Ground state of 26 particles with the Yukawa repulsion exp(−2r)/r in a 3D harmonic trap

26 identical classical particles move in 3 dimensions, each with the energy U = ρ²/2 at distance ρ from the centre. Each of the 325 pairs adds v = exp(−2r)/r, with r the straight-line distance. Enclose the lowest energy E₀ over all configurations.

Bounds are rounded outwards (lower ones down, upper ones up). Gaps come from the printed bounds, and shares of the gap are rounded so that they add up.

The tangent in r² at r = 1.63 gives v ≥ 0.073715 − 0.018881r² (rounded outwards). As Σ_pairs r² ≤ 26 Σρ², each particle is left with U − 0.490906ρ² ≥ 0, and E₀ ≥ 23.9.

The best of 600 numerical descents (point group S4), with its particles grouped by ρ, and with distances and energies from the unrounded positions:
particles | ρ | nearest r | ΣU | Σv within
4 | 0.578 | 0.94 | 0.667 | 0.965
22 | 1.32 to 1.46 | 0.95 to 1.04 | 21.406 | 7.247
Pairs between rows add 4.679. The total, verified and rounded up, gives E₀ ≤ 34.964.

Let K(x, x′) = Σ_m K_m(ρ, ρ′) P_m(cos γ), with Legendre polynomials of the angle γ at the centre. If each K_m is a positive semidefinite form in a few functions of ρ, then Σ_ij K, with i = j included, is a sum of squares. Subtracting it and sharing the one-body terms among the pairs gives E₀ ≥ 325 min [v − 2K(x, x′) + W(x) + W(x′)] with W = [U − K(x, x)]/25. With functions adapted to the trial configuration above, a semidefinite program picks K at sampled positions, and the minimum is then bounded rigorously on small cells, and far out by the growth of U. Its dual, the relaxed optimum, is a pair distribution that no configuration need have. The table gives its (uncertified) particle count and mean ρ in zones cut midway between the rows above. Gaps are relative to 26a|v′(a)| = 9.84, with a = 1.03 the median nearest distance.
functions for m = 0, 1, … | relaxed optimum | lower bound | gap | seconds
3 1 1 1 | 17.87 at 0.89, 8.13 at 1.58 | 27.28 | 78% | 4.0
4 2 2 1 1 1 | 1.19 at 0.31, 24.81 at 1.27 | 32.47 | 25% | 4.2
5 3 3 2 2 1 1 1 | 4.36 at 0.65, 21.64 at 1.38 | 34.545 | 4.3% | 5.6
6 4 3 3 3 2 2 1 1 1 | 4.3 at 0.61, 21.7 at 1.4 | 34.832 | 1.3% | 6.6
6 5 4 4 3 3 3 2 2 1 1 1 1 | 4.02 at 0.59, 21.98 at 1.39 | 34.876 | 0.89% | 6.2

A harmonic costs nothing on a thin shell where its own sum vanishes. On the trial's largest row, the unrounded angles give Σ_ij P_m(cos γ) = 0, 0.0002, 0.33, 0.17, 0.03, 0.07, 8.82, 80.09, 64.53, 4.58, 3.88, 7.76 for m = 1 to 12. Of the best kernel's gap of 0.088 (with shares from unrounded values), 25% is the trial's Σ_ij K, led by m = 7 (16%) and m = 4 (4%). Passing from sampled positions to whole cells loses 13%, and the rest is pairs above the minimum.

The number n of particles with ρ < 0.9375 is 4 in the trial and 4.02 in the best kernel's relaxed optimum. Once n is fixed, pairs with two, one or no particles there can have separate minima. For n = 4 a new kernel gives 6 × 0.107991 + 88 × 0.107137 + 231 × 0.107381 ≥ 34.881. One more kernel is made for n = 0 to 3 together and one for n = 5 to 26 together (18 s in all), and each n takes the best bound from any kernel, the earlier ones included:
n | E, at least
0 to 1 | 34.973
2 | 34.946
3 | 34.909
4 | 34.881
5 | 34.908
6 | 34.945
7 to 26 | 34.985
Bounds above 34.964 rule out all but n = 2 to 6 for a ground state. In all, 34.881 ≤ E₀ ≤ 34.964, a gap of 0.84% against the tangent's 112%.